Quantum Max Cut on a graph with 9 vertices and 21 edges

On 9 qubits, hᵢⱼ = (1 − SWAPᵢⱼ)/2 projects on a singlet. Bound the top eigenvalue λ of Σ hᵢⱼ over the 21 edges 1–2, 2–3, 2–4, 2–6, 2–7, 2–8, 3–4, 3–5, 3–6, 3–9, 4–5, 4–8, 4–9, 5–6, 5–7, 5–8, 6–7, 6–9, 7–8, 7–9, 8–9.

Bounds are rounded outwards (lower ones down, upper ones up). Percentages come from the printed bounds, and the share of λ that the matching achieves is rounded down.

Any state's score bounds λ from below. A maximum cut, {1,3,4,6,7,8} | {2,5,9}, misses 3–4, 3–6, 4–8, 6–7, 7–8, and scores 16/2 as a product state. Singlets on the matching 2–8, 3–9, 4–5, 6–7 leave 1/4 on the other edges, and score 4 + 17/4 = 8.25.

From above, a star of d edges has Σh ≤ (d+1)/2, so the positive parts of 2⟨h⟩ − 1 form a fractional matching. Its dual, yᵢ + yⱼ ≥ 1 with y = 1 on {2} and 1/2 on {3…9} (0 elsewhere), gives λ ≤ (21 + 4.5)/2 = 12.75.

Squares of Hermitian operators are nonnegative, and expand by h² = h and {hᵢⱼ, hᵢₖ} = (hᵢⱼ + hᵢₖ − hⱼₖ)/2. Images are under the 20 symmetries generated by (4 6)(7 8), (5 9) and (3 4 8 7 6).
  (4 − 2h₁₂ − (h₂₃ + h₂₄ + h₂₆ + h₂₇ + h₂₈))² ≤ 16 − 7h₁₂ − 4(h₂₃ + h₂₄ + h₂₆ + h₂₇ + h₂₈) − 0.5(h₃₄ + h₃₆ + h₄₈ + h₆₇ + h₇₈) (non-edges dropped), weight 39
  (9 − 3h₂₃ − 4(h₃₄ + h₃₅ + h₃₆ + h₃₉))² = 81 − 21h₂₃ − 26(h₃₄ + h₃₅ + h₃₆ + h₃₉) − 6(h₂₄ + h₂₅ + h₂₆ + h₂₉) − 8(h₄₅ + h₄₆ + h₄₉ + h₅₆ + h₅₉ + h₆₉), weight 4, 5 images
  (5 − 2(h₃₅ + h₄₅ + h₅₆ + h₅₇ + h₅₈))² = 25 − 8(h₃₅ + h₄₅ + h₅₆ + h₅₇ + h₅₈) − 2(h₃₄ + h₃₆ + h₃₇ + h₃₈ + h₄₆ + h₄₇ + h₄₈ + h₆₇ + h₆₈ + h₇₈), weight 15, 2 images
The weighted sum is ≥ 0, with constant 39×16 + 5×4×81 + 2×15×25 = 2994. Dropping non-edges, each coefficient of −h should reach 288:
  1–2: 39×7 = 273, short by 15
  2–3, 2–4, 2–6, 2–7, 2–8: 39×4 + 4×21 + 2×4×6 = 288
  3–4, 3–6, 4–8, 6–7, 7–8: 39×0.5 + 2×4×26 + 2×15×2 = 287.5, short by 0.5 each
  10 edges like 3–5: 4×26 + 2×4×8 + 15×8 = 288
Since h ≤ 1, λ ≤ (2994 + 17.5)/288 < 10.4566.

Diagonalization certifies 9.73071 ≤ λ ≤ 9.73072. Measured from the lower end, the stars are 31% off and these squares 7.5%. At level k of a hierarchy, a semidefinite program finds the best sum of squares of degree-k polynomials in Paulis or swaps:
  Pauli level 1 (9 moments): λ ≤ 13.6980, 41% off
  swap level 1 (49 moments): λ ≤ 9.7991, 0.70% off
  Pauli level 2 (49 moments): λ ≤ 9.7828, 0.54% off
  swap level 1 plus products of two edges (133 moments, 0.2 s): λ ≤ 9.73072, <0.001% off

Uncertified ⟨h⟩ at swap level 1 (in brackets, one of several top eigenstates, symmetrized), for one edge of each symmetry class: 0.67 (0.61) on 1–2, 0.45 (0.47) on 2–3, 0.38 (0.36) on 3–4, 0.49 (0.50) on 3–5. The relaxation puts 12.003 on the 36 pairs within {1…9}, where a total spin ≥ 1/2 allows (9 − 1)(9 + 3)/8 = 12. That constraint alone gains almost nothing.

Total spin 9/2 scores 0. For each lower total spin S, the top eigenvalue, and its bound from swap level 1 with ⟨hS²⟩ = S(S+1)⟨h⟩ imposed:
  S = 7/2, irrep [8,1], dimension 9 − 1 = 8: x/2 ≈ 4.157, where x³ − 15x² + 61x − 45 = 0; bound 4.157
  S = 5/2, irrep [7,2], dimension 36 − 9 = 27: x/2 ≈ 7.305, where x⁴ − 40x³ + 576x² − 3516x + 7600 = 0; bound 7.309
  S = 3/2, irrep [6,3], dimension 84 − 36 = 48: x/2 ≈ 9.470, where x³ − 45x² + 661x − 3171 = 0; bound 9.470
  S = 1/2, irrep [5,4], dimension 126 − 84 = 42: 9.731; bound 9.739
Only S = 1/2 has a bound reaching λ.

By the printed squares alone, the matching achieves 8.25/10.4566 ≥ 78.8% of λ.